The number of promoted electrons in BeCl⁺ from energy bounds alone

BeCl⁺ has a bond of 1.73 Å, with z pointing from Be to Cl. Ĥ is the Coulomb Hamiltonian of 8 electrons (12 more are frozen) in 9 orbitals: 5σ² 6σ² 2π⁴ of Hartree–Fock (RHF) in cc-pVTZ, and the span of their 5 most occupied MP2 natural virtuals. Its rounded integrals define a finite-basis problem, not the continuum one. Energies are in mEh, with totals counted from E(RHF) = −473.876 Eh. The Fock levels are 5σ −1324 (81% on Cl), 6σ −788 (88% on Cl), 2π −704 (90% on Cl), 3π 196, 7σ 285 and 1δ 493. Percentages are uncertified weights of orbitals on atoms and, below, of vectors in excitations i → a of the RHF determinant (only the largest are listed).

ψ is the lowest of 1380 ¹A₁ states (in C₂v), and A is the number of promoted electrons, the total occupation of the orbitals that RHF leaves empty. Operators are projected on these states. Enclose ⟨A⟩ in ψ from the concavity of the lowest energy of Ĥ + λA, using a sharp floor under the second level and these trial states, found anew at each λ in fixed orbitals: configuration interaction with at most a given number of unpaired electrons, the seniority. Bounds are rounded outwards. Widths are taken from the printed bounds; other table entries, intermediate steps and diagnostics use unrounded values.

As exceptions, the worked example's bounds on ⟨A⟩, its δ, each λ* and ratios quoted in the text come from the printed numbers. The Ritz bound U is rounded up, and Temple's L down.

The RHF value is 0. A's spectrum lies between A₋ = 0 and A₊ = 8. With ψ as a trial state, the lowest ¹A₁ level of Ĥ + λA obeys E₀(λ) ≤ E₀(0) + λ⟨A⟩. So ⟨A⟩ is enclosed by a Ritz bound U ≥ E₀(0) and Temple's L = E − σ²/(β − E) ≤ E₀(±λ), where E and σ are a trial state's mean energy and spread. β is the second level (at λ = 0, 95% 2π → 3π) rounded down, and is proved by an untimed Cholesky factorization after lifting the lowest state. λ is in mEh.

Seniority 4 (1006 functions) has U = −109.80. At λ = 200, L = −90.777 − 38.667²/(642 + 90.777) ≈ −92.82, so ⟨A⟩ ≥ (−92.82 + 109.80)/200 ≈ 0.08. At λ = −100, L = −122.755 − 50.053²/(320 + 122.755) ≈ −128.42, so ⟨A⟩ ≤ (−109.80 + 128.42)/100 ≈ 0.19.
λ | E | σ | β | L | ⟨A⟩
−500 | −247.22 | 92.2 | −158 | −342.44 | ≤ 0.47
−200 | −139.33 | 55.5 | 209 | −148.18 | ≤ 0.20
−100 | −122.75 | 50.1 | 320 | −128.42 | ≤ 0.19
−50 | −115.91 | 47.7 | 375 | −120.55 | ≤ 0.22
−20 | −112.16 | 46.4 | 407 | −116.32 | ≤ 0.33
0 | −109.80 | 45.6 | 429 | −113.67 | –
50 | −104.32 | 43.6 | 483 | −107.57 | ≥ 0.04
100 | −99.37 | 41.8 | 536 | −102.13 | ≥ 0.07
200 | −90.78 | 38.7 | 642 | −92.82 | ≥ 0.08
500 | −72.13 | 31.5 | 956 | −73.10 | ≥ 0.07
1000 | −53.78 | 24.0 | 1469 | −54.17 | ≥ 0.05

Summed over excited states, the uncertified curvature −E₀″(0) is χ = 2×0.238²/1756 (39% 6σ 2π → 3π 7σ) + 2×0.130²/1943 (24% 5σ 2π → 3π 1δ) + 2×0.220²/2024 (34% 2π² → 1δ²) + 2×0.164²/2041 (18% 6σ 2π² → 3π² 1δ) + … ≈ 0.000256. If the uncertainty δ = U − L(0) = 3.87 and χ stayed constant, ±λ would give a width of 2δ/λ + χλ, which is least, 0.089, at λ* = √(7.74/0.000256) ≈ 170. Of the actual 0.11, rounding aside, about 55% comes from the errors of L, 35% from curvature and the rest from the error of U. Upper bounds E cannot replace L: doing so at λ = ±10 would claim [0.11428, 0.11677], and miss the true 0.11742.

For each trial space, trying round λ in a range set by λ*, the excitation gap and A's spread, and with the width in units of 0.117, the distance from RHF's 0 to the uncertified true 0.117:
trial | dimension | ms each | δ | λ* | best λ tried | lower | upper | width
RHF | 1 | <0.1 | 490 | 2000 | 2000, −200 | A₋ | 5.1 | 44
seniority 0 | 126 | 2 | 240 | 1400 | 2000, −200 | A₋ | 2.1 | 18
seniority 2 | 406 | 14 | 220 | 1300 | 2000, −200 | A₋ | 1.9 | 16
seniority 4 | 1006 | 150 | 3.9 | 170 | 200, −100 | 0.08 | 0.19 | 0.94
seniority 6 | 1366 | 470 | 0.065 | 23 | ±20 | 0.111 | 0.124 | 0.11

From seniority 4 to seniority 6, δ shrinks 60-fold and the width 8.5-fold. Every other configuration has A ≥ 1, so the RHF determinant has a weight of at least 0.876 in ψ. The largest changes of occupation from RHF are 6σ −0.037, 2π −0.077, 3π +0.056, 7σ +0.025 and 1δ +0.037 (uncertified).

Varying Be–Cl, with new orbitals, seniority 6 gives:
Be–Cl | RHF value | β − U | δ | λ | lower | upper
1.50 Å | 0 | 562 | 0.072 | ±20 | 0.109 | 0.122
1.73 Å | 0 | 539 | 0.065 | ±20 | 0.111 | 0.124
2.00 Å | 0 | 515 | 0.052 | ±20 | 0.116 | 0.128
2.30 Å | 0 | 394 | 0.066 | ±20 | 0.133 | 0.149
2.80 Å | 0 | 281 | 0.24 | ±20 | 0.262 | 0.330